At which order in the interaction does each density-matrix bound fail? Pyridazine (C₄H₄N₂), (10e, 9o)

The model geometry is planar C2v, with these bond lengths in Å: C1–C2 1.38; C1–C4, C2–C3 1.39; C3–N1, C4–N2 1.32; N1–N2 1.30; C1–H1, C2–H2 1.08; C3–H3, C4–H4 1.08. Angles: C4–C1–C2 117°, H1–C1–C2 122°, H4–C4–C1 122°. H is the Coulomb Hamiltonian of 10 electrons in the 9 active orbitals of a ¹A₁ CASSCF/def2-SVP solution, with 16 inner orbitals (9 a₁, 7 b₂) kept full. The orbitals listed are the canonical Hartree–Fock orbitals of this H. This finite model is defined by its integrals in double precision, and its lower bounds say nothing about the continuum.

Orbitals (C2v labels; main atomic weights):
1 (a₁): σ(C1–C2); C1/C2 2p 77%, C1/C2 2s 21%
2 (b₁): π(C–N, N–N); N 2p 53%, C3/C4 2p 30%
3 (b₂): mixed; N 2p 50%, N 2s 46%
4 (b₁): π(C1–C2, N1–N2); C1/C2 2p 66%, N 2p 32%
5 (a₂): π(C–C, C–N); C3/C4 2p 65%, N 2p 22%
6 (a₂): π*(C1–C2, N1–N2); C1/C2 2p 50%, N 2p 49%
7 (b₁): π*(C–C, C–N); C3/C4 2p 68%, C1/C2 2p 16%
8 (a₂): π*(C–C, C–N, N–N); C1/C2 2p 37%, C3/C4 2p 34%
9 (b₂): σ*(C1–C2); C1/C2 2p 56%, C1/C2 2s 41%

The determinant Φ with occupations |222220000⟩ lies at −262.4457 hartree. E is H's lowest singlet eigenvalue, in millihartree (mEh) from there, and −E will be called the correlation energy. Now let F be Φ's Fock operator and H(λ) = F + λ(H − F), with integrals again in double precision. E(λ) is its lowest singlet eigenvalue minus ⟨Φ|H(λ)|Φ⟩. How do the lower bounds on E(λ)/λ² depend on λ?

Energy bounds are rounded outwards (lower ones down, upper ones up). The gaps and percentages that follow come from the printed numbers.

⟨H⟩ is linear in the one- and two-electron density matrices (the moments), so its minimum under conditions that every state obeys is a lower bound, here certified in interval arithmetic. The minimizing moments are called the optimum. With annihilators a, occupations n = a†a and their total N, ⟨B†B⟩ ≥ 0 for any linear combination B of monomials aa (D), a†a† (Q) or a†a (G). For aaa (T1) or a†aa (T2), the three-electron terms cancel in ⟨B†B + BB†⟩ ≥ 0. The moments are spin-invariant, and obey the sum rules ⟨X(N − 10)⟩ = ⟨XS_z⟩ = 0 for X = 1 or a†a.

The orbital energies are −768, −587, −549, −409, −388, 143, 155, 417, 873 mEh. As λ → 0, E/λ² tends to the MP2 energy. In it, moving electrons i,j → a,b gives −c(x² + y² − xy)/Δ, with the repulsion integrals x = (i,a|j,b) and y = (i,b|j,a), the rise Δ in orbital energies, and c = 1, 2 or 4 orderings of the indices. The largest terms are:
4,5 → 6,7: (4,6|5,7) = −13 and (4,7|5,6) = 47, so −4×(13² + 47² + 13×47)/1095 = −10.9
1,4 → 6,9: (1,6|4,9) = −13 and (1,9|4,6) = −71, so −4×(13² + 71² − 13×71)/2193 = −7.8
1,1 → 9,9: (1,9|1,9) = 158, so −158²/3282 = −7.6
4,4 → 6,6: (4,6|4,6) = 86, so −86²/1104 = −6.7
5,5 → 7,7: (5,7|5,7) = 78, so −78²/1086 = −5.6
2,4 → 6,8: (2,6|4,8) = 48 and (2,8|4,6) = 37, so −4×(48² + 37² − 48×37)/1556 = −4.9
2,5 → 7,8: (2,7|5,8) = 46 and (2,8|5,7) = 33, so −4×(46² + 33² − 46×33)/1547 = −4.4
From unrounded integrals, all terms add up to −72.52 (uncertified).

Bounds on E/λ², from above by the numerically exact full-CI state Ψ, with each gap as a share of that correlation energy. Pauli caps each spin orbital at one electron, and – was not solved. At λ = 2, the lowest state is no longer one that resembles Φ.
λ | weight of Φ | upper | D+Pauli | DQ | DG | DQG | DQG+T1 | DQG+T1+T2
1/32 | 0.99995 | −73.18 | −130247 (177882%) | −340 (365%) | −88.14 (20%) | −83.62 (14%) | −76.12 (4.0%) | –
1/16 | 0.99980 | −73.86 | −65739 (88905%) | −337 (356%) | −89.08 (21%) | −84.42 (14%) | −76.80 (4.0%) | –
1/8 | 0.9992 | −75.2790 | −33496 (44396%) | −332 (341%) | −91.05 (21%) | −86.10 (14%) | −78.23 (3.9%) | −75.2830 (0.0053%)
1/4 | 0.9964 | −78.3688 | −17395 (22096%) | −325 (315%) | −95.41 (22%) | −89.87 (15%) | −81.44 (3.9%) | −78.3872 (0.023%)
1/2 | 0.9824 | −85.8597 | −9412 (10862%) | −321 (274%) | −106.1 (24%) | −99.30 (16%) | −89.54 (4.3%) | −85.9698 (0.13%)
1 | 0.874 | −110.564 | −5438 (4818%) | −1079 (876%) | −139.6 (26%) | −129.73 (17%) | −117.10 (5.9%) | −111.499 (0.85%)
2 | 0.006 | −237.822 | −3125 (1214%) | −1500 (531%) | −280.0 (18%) | −248.92 (4.7%) | −242.04 (1.8%) | −239.176 (0.57%)
−1/2 | 0.9906 | −63.8060 | −15592 (24337%) | −459 (619%) | −77.69 (22%) | −73.97 (16%) | −67.44 (5.7%) | −63.8763 (0.11%)
−1 | 0.969 | −57.522 | −9045 (15624%) | −2106 (3561%) | −75.50 (31%) | −70.52 (23%) | −63.01 (9.5%) | −57.927 (0.70%)
seconds at λ = 1 | – | – | 0.2 | 0.2 | 0.3 | 0.3 | 0.9 | 6.0

If a gap in E goes as λᵖ, then doubling λ multiplies the gap in E/λ² by 2ᵖ⁻².
conditions | λ | p
D+Pauli | 1/32 to 1/16 | 2 + log₂(65665.14/130173.82) = 1.0
DQ | 1/32 to 1/16 | 2 + log₂(263.14/266.82) = 2.0
DG | 1/32 to 1/16 | 2 + log₂(15.22/14.96) = 2.0
DQG | 1/32 to 1/16 | 2 + log₂(10.56/10.44) = 2.0
DQG+T1 | 1/32 to 1/16 | 2 + log₂(2.94/2.94) = 2.0
DQG+T1+T2 | 1/8 to 1/4 | 2 + log₂(0.0184/0.0040) = 4.2
To judge by these couplings: D+Pauli fails already at first order; DQ, DG, DQG and DQG+T1 get the second-order (MP2) term wrong; DQG+T1+T2 has an error that falls much faster than λ².

An eigenvalue is the least value of a condition's mean square over B with coefficients of norm 1. These are uncertified, like the moments below (– if above −10⁻⁵).
λ | 1/8 | 1/4 | 1/2 | 1 | 2 | −1/2 | −1
G at the DQ optimum | −0.013 | −0.046 | −0.16 | −2.7 | −2.8 | −0.32 | −2.9
T1 at the DQG optimum | −0.00013 | −0.00055 | −0.0025 | −0.014 | −0.15 | −0.0013 | −0.0045
T2 at the DQG optimum | −0.00026 | −0.0011 | −0.0052 | −0.022 | −0.22 | −0.0024 | −0.0076

At λ = 1/4, the DQ optimum violates G, for example on orbitals 6 [π*(C1–C2, N1–N2)] and 7 [π*(C–C, C–N)]. Take B₁ = a†₆↑a₇↑ and B₂ = a†₇↓a₆↓.
rounded mean of | Ψ | DQ
B₁†B₁ = (1−n₆↑)n₇↑ = n₇↑ − n₆↑n₇↑ | 0.001 | −0.001
B₂†B₂ = n₆↓(1−n₇↓) = n₆↓ − n₆↓n₇↓ | 0.001 | −0.001
B₁†B₂ = a†₇↑a₆↑a†₇↓a₆↓ = a†₇↑a†₇↓a₆↓a₆↑ | 0.001 | 0.004
The last column's −0.001 for B₁ is already impossible, and the cross term makes it worse. For B = B₁ − B₂, ⟨B†B⟩ = −0.001 − 0.001 − 2×0.004 = −0.010, against 0.000 in Ψ.

At λ = 1/4, the DQG optimum violates T1, for example on orbitals 2 [π(C–N, N–N)], 6 [π*(C1–C2, N1–N2)] and 7 [π*(C–C, C–N)]. Take B₁ = a₆↓a₆↑a₂↑ and B₂ = a₇↓a₇↑a₂↑ (braces are anticommutators).
rounded mean of | Ψ | DQG
{B₁†, B₁} = n₂↑n₆↑n₆↓ + (1−n₂↑)(1−n₆↑)(1−n₆↓) = 1 − n₂↑ − n₆↑ − n₆↓ + n₂↑n₆↑ + n₂↑n₆↓ + n₆↑n₆↓ | 0.00094 | 0.00045
{B₂†, B₂} = n₂↑n₇↑n₇↓ + (1−n₂↑)(1−n₇↑)(1−n₇↓) | 0.00089 | 0.00040
{B₁†, B₂} = [n₂↑ + (1−n₂↑)]a†₆↑a†₆↓a₇↓a₇↑ = a†₆↑a†₆↓a₇↓a₇↑ | 0.00064 | 0.00073
In the last column the cross term's size exceeds the Cauchy–Schwarz limit √(0.00045×0.00040) = 0.00042. For B = B₁ − B₂, ⟨B†B + BB†⟩ = 0.00045 + 0.00040 − 2×0.00073 = −0.00061, against 0.00055 in Ψ.

At λ = 1/4, the DQG optimum violates T2, for example on orbitals 4 [π(C1–C2, N1–N2)], 5 [π(C–C, C–N)], 6 [π*(C1–C2, N1–N2)], 7 [π*(C–C, C–N)] and 8 [π*(C–C, C–N, N–N)]. Take B₁ = a†₇↓a₈↑a₅↑ and B₂ = a†₆↓a₈↑a₄↑.
rounded mean of | Ψ | DQG
{B₁†, B₁} = n₅↑(1−n₇↓)n₈↑ + (1−n₅↑)n₇↓(1−n₈↑) = n₇↓ − n₅↑n₇↓ + n₅↑n₈↑ − n₇↓n₈↑ | 0.00093 | 0.00030
{B₂†, B₂} = n₄↑(1−n₆↓)n₈↑ + (1−n₄↑)n₆↓(1−n₈↑) | 0.00085 | 0.00029
{B₁†, B₂} = −[n₈↑ + (1−n₈↑)]a†₅↑a†₆↓a₇↓a₄↑ = −a†₅↑a†₆↓a₇↓a₄↑ | 0.00061 | 0.00065
In the last column the cross term's size exceeds the Cauchy–Schwarz limit √(0.00030×0.00029) = 0.00029. For B = B₁ − B₂, ⟨B†B + BB†⟩ = 0.00030 + 0.00029 − 2×0.00065 = −0.00071, against 0.00056 in Ψ.

At λ = 2, the DQ optimum violates G, for example on orbitals 1 [σ(C1–C2)] and 3 [mixed]. For B = a†₃↑a₁↓, B†B = n₁↓(1−n₃↑) = n₁↓ − n₁↓n₃↑ has the mean 0.007 in Ψ, but −0.522 in that optimum.

At λ = −1, the DG optimum violates Q, for example on orbitals 1 [σ(C1–C2)] and 3 [mixed]. Take B₁ = a†₃↑a†₃↓ and B₂ = a†₁↑a†₁↓.
rounded mean of | Ψ | DG
B₁†B₁ = (1−n₃↑)(1−n₃↓) = 1 − n₃↑ − n₃↓ + n₃↑n₃↓ | 0.0006 | 0.0066
B₂†B₂ = (1−n₁↑)(1−n₁↓) = 1 − n₁↑ − n₁↓ + n₁↑n₁↓ | 0.0017 | 0.0042
B₁†B₂ = a₃↓a₃↑a†₁↑a†₁↓ = a†₁↑a†₁↓a₃↓a₃↑ | 0.0001 | 0.0087
In the last column the cross term's size exceeds the Cauchy–Schwarz limit √(0.0066×0.0042) = 0.0053. For B = B₁ − B₂, ⟨B†B⟩ = 0.0066 + 0.0042 − 2×0.0087 = −0.0066, against 0.0021 in Ψ.

The DQ gap is 33 times the DG gap with repulsion (λ = 1), and 114 times it with attraction (λ = −1).